Ranking 4 shapes of H₆⁵⁺

Shape I: Sites 1–6 are fixed at (0,0,0), (0,0,1), (0,1,0), (1,0,0), (1,1,0) and (1,1,1), in units of 1.8.
Shape II: Sites 1–6 are fixed at (0,0,0), (0,0,1), (0,1,0), (0,1,1), (1,0,1) and (1,1,1), in units of 1.8.
Shape III: Sites 1–6 are fixed at (0,0,1), (0,1,1), (1,0,1), (1,1,0), (1,1,1) and (2,1,1), in units of 1.8.
Shape IV: Sites 1–6 are fixed at (0,1,0), (0,1,1), (1,0,1), (1,1,1), (1,2,1) and (2,1,1), in units of 1.8.
Each site holds a proton. An electron in ℝ³ has H = −½Δ − Σ Zᵢ/rᵢ in atomic units, Zᵢ being the 6 charges and rᵢ its distances to them. How do I, II, III and IV rank by the ground energy E, and by E + U with the nuclear repulsion U?

Bounds are rounded outwards (lower ones down, upper ones up). Differences and the percentage come from the printed bounds.

First, each one's point group, its repulsion, and the upper bound from an atomic orbital exp(−Zᵢrᵢ) on the best site:
I (C₂v): U = 6/1.8 + 7/√6.48 + 2/√9.72 is in [6.7246, 6.7247]. Site 1 feels the potential 3/1.8 + 1/2.55 + 1/3.12 ≈ 2.38, and gives E ≤ −2.74.
II (C₂v): U = 7/1.8 + 6/√6.48 + 2/√9.72 is in [6.8874, 6.8875]. Site 2 feels the potential 3/1.8 + 2/2.55 ≈ 2.45, and gives E ≤ −2.80.
III (C₁): U = 6/1.8 + 6/√6.48 + 1/√9.72 + 1/3.6 + 1/√16.2 is in [6.5373, 6.5374]. Site 5 feels the potential 4/1.8 + 1/2.55 ≈ 2.61, and gives E ≤ −2.93.
IV (Cs): U = 5/1.8 + 5/√6.48 + 2/√9.72 + 2/3.6 + 1/√16.2 is in [6.1874, 6.1875]. Site 4 feels the potential 4/1.8 + 1/2.55 ≈ 2.61, and gives E ≤ −2.93.

By Lieb's monotonicity theorem, E can't fall if none of the 15 distances shrinks.
E(III) ≤ E(IV): sending III's sites 1–6 to IV's 1, 2, 3, 5, 4, 6 stretches R₁₃ from 1.8 to 3.12 and R₃₄ from 2.55 to 3.6.

Write E = −k²/2. Relative to −½Δ + k²/2, each k/rᵢ has the eigenvalue 1/n on the nth shell of Sturmians (hydrogen orbitals with exponent k) about its site. Raising these to 1/(N+1) past shell N can only strengthen the attraction, and dropping them only weaken it, so finite matrices enclose E (Birman–Schwinger). The table has these enclosures, and how many of the 6 pairs they order.
N | I | II | III | IV | by E | by E+U | time
2 | [−3.86, −2.12] | [−3.88, −2.17] | [−3.86, −2.06] | [−3.82, −1.93] | 0 | 0 | 50 ms
4 | [−3.29, −3.13] | [−3.34, −3.19] | [−3.26, −3.06] | [−3.15, −2.92] | 1 | 4 | 80 ms
6 | [−3.259, −3.229] | [−3.310, −3.281] | [−3.223, −3.190] | [−3.116, −3.080] | 6 | 6 | 0.2 s
8 | [−3.253, −3.239] | [−3.304, −3.290] | [−3.216, −3.201] | [−3.108, −3.092] | 6 | 6 | 1.0 s

With the best bounds above, the differences in E are I − II in [0.037, 0.065], III − I in [0.023, 0.052] and IV − III in [0.093, 0.124]. So II < I < III < IV. The widest enclosure is 8.8% of the least difference between II and IV, 0.182. The single orbitals wrongly put III below I, IV below I, III below II and IV below II. The differences in E + U are III − IV in [0.225, 0.257], I − III in [0.135, 0.165] and II − I in [0.097, 0.126]. So IV < III < I < II.